Two protons and four neutrons in the 0d5/2 shell with pairing and a quadrupole force: bounds on the lowest I = 0, T = 1 level

Two protons and four neutrons occupy one j = 5/2 orbit, a finite basis of 12 states, as in the simplest model of ²²Ne on a ¹⁶O core. In MeV,
H = −5 n₀ − 0.66 n₁ − 0.1 n₂ + 0.41 n₃ + 0.5 n₄ − 0.36 n₅,
where n_J counts the pairs of angular momentum J = 0, …, 5 (isospin 1 for even J, 0 for odd). The pair energies are those of a quadrupole–quadrupole attraction, rounded, with a further 4 MeV of attraction for J = 0. Bound E, the lowest of the two levels with total spin I = 0 and isospin T = 1.

After allowing for any numerical error, bounds are rounded outwards (lower ones down, upper ones up), and the certificate's collected terms down. Gaps and percentages come from the printed numbers.

⟨H⟩ depends only on the mean n_J ≥ 0, so minimizing it under any conditions that every state obeys bounds E from below. There are 6·5/2 = 15 pairs, so E ≥ 15·(−5) = −75. Written as a sum over pairs, T² fixes Y = n₀ + n₂ + n₄ at T(T + 1)/2 + 3·6·4/8 = 10. Likewise I² fixes X = 2 n₁ + 6 n₂ + 12 n₃ + 20 n₄ + 30 n₅ at I(I + 1) + 6·4·j(j + 1) = 210. These sum rules give −35.30, at n₀ = 7, n₄ = 3 and n₅ = 5.

The square of the rank-k multipole operator (k = 2, …, 5) can't be negative. Recoupled into pairs, it is G_k = 6 + 2 Σ R_k(J) n_J ≥ 0, with R_k(J) = −6(−1)^J{5/2 5/2 J; 5/2 5/2 k} (a 6j symbol). The isovector one (k ≥ 1) is G′_k = 18 + 2 (Σ_(J even) − 3 Σ_(J odd)) R_k(J) n_J ≥ 0. The SO(5) quasi-spin Casimir gives n₀ = [(6 − v)(12 − v)/4 + t(t + 1) − 2]/6 at seniority v and reduced isospin t. State counting allows (v, t) = (0, 0) and (4, 0), with n₀ = 8/3 and 1/3, so 1/3 ≤ n₀ ≤ 8/3.

Of these 11 inequalities the minimum violates five. Each step imposes the violated one that raises the bound most. Only the closest runners-up are named, and bounds come from the unrounded minima.
1. Imposing n₀ ≤ 8/3 gives E ≥ −15.19, at n₀ = 8/3, n₂ = 130/21, n₄ = 8/7 and n₅ = 5. In its place, G₅ (which was −8.1) would give −20.85, G₃ (which was −9.5) would give −22.92 and G′₁ (which was −17) would give −25.72.
2. G₅ = 6 − (462 n₀ − 330 n₁ + 165 n₂ − 55 n₃ + 11 n₄ − n₅)/231 is −3.79 there. Imposing G₅ ≥ 0 gives E ≥ −13.95, at n₀ = 8/3, n₁ = 125/91, n₂ ≈ 3.443, n₄ = 354/91 and n₅ = 330/91. In its place, G′₁ (which was −17) would give −14.02.
Now all 11 hold. For a certificate, subtract the conditions with rounded multipliers, collect terms, and give all 15 pairs the lowest coefficient:
H ≥ H − 4.32 (8/3 − n₀) − 0.326 G₅ − 1.15 (Y − 10) − 0.0273 (X − 210)
≥ 3.7570 − 1.1780 n₀ − 1.1804 n₁ − 1.1810 n₂ + 0.0047 n₃ − 1.1805 n₄ − 1.1805 n₅
≥ 3.7570 − 15·1.1810 ≥ −13.96. The unrounded certificate, which isn't printed, proves the stronger −13.95.
Leaving out one group at a time, the linear program falls to −14.02 without the odd-rank G_k, and can spare seniority, the G′_k or the even-rank G_k.

Trial states in this sector bound E from above. The one of seniority 0, with n_J ≈ 2.67, 0.71, 2.62, 1.67, 4.71, 2.62, gives E ≤ −11.96. One of greatest G₂, with n_J ≈ 2.20, 1.22, 3.52, 0.70, 4.28, 3.08, gives E ≤ −10.84. The best I = 0, T = 1 vector in 29 determinants (10 ms), with n_J ≈ 2.63, 0.85, 2.80, 1.36, 4.57, 2.80, gives E ≤ −12.156. The best vector's excess of 1.804 MeV over −13.96 comes from the certificate's terms (multiplier times value in the unrounded state), led by 1.1857·1.36 for n₃ (89%) and 4.32·0.0366 for (8/3 − n₀) (9%).

For O of the form a†a†a† (T1) or a†a†a (T2), the three-body terms of O†O + OO† ≥ 0 cancel, which leaves 25 matrix conditions on the n_J, of size ≤ 6. Step 2 violates 14, above all T2 at rank 1/2 and isospin 1/2. That one implies −73 n₀ − 129 n₁ + 139 n₂ + 240 n₃ − 68 n₄ − 7 n₅ ≥ 0, where step 2 has −183, and this cut alone gives −12.82. With all 25, a minimum (uncertified) has n_J ≈ 2.63, 0.86, 2.83, 1.32, 4.54, 2.82.
conditions | E ≥ | gap | time
sum rules | −35.30 | 215% | <1 ms
linear program | −13.95 | 17% | 1 ms
+ T1 | −12.83 | 6.3% | 20 ms
+ T2 | −12.186 | 0.28% | 40 ms
Gaps to the upper bound are shares of the 10.758 MeV of binding below −1.398, the mean energy of all T = 1 states. So −12.186 ≤ E ≤ −12.156 MeV, with the lower bound from the T2 row, whose own certificate isn't printed.

For 6 nucleons and I = 0, each isospin has its own value of Y, and so its own two lower bounds and upper bound:
T | levels | linear program | + T1, T2 | E ≤
1 | 2 | −13.95 | −12.19 | −12.15
3 | 1 | −1.00 | −1.00 | −0.99
This proves that T = 1 lies lowest, by at least 11.15 MeV.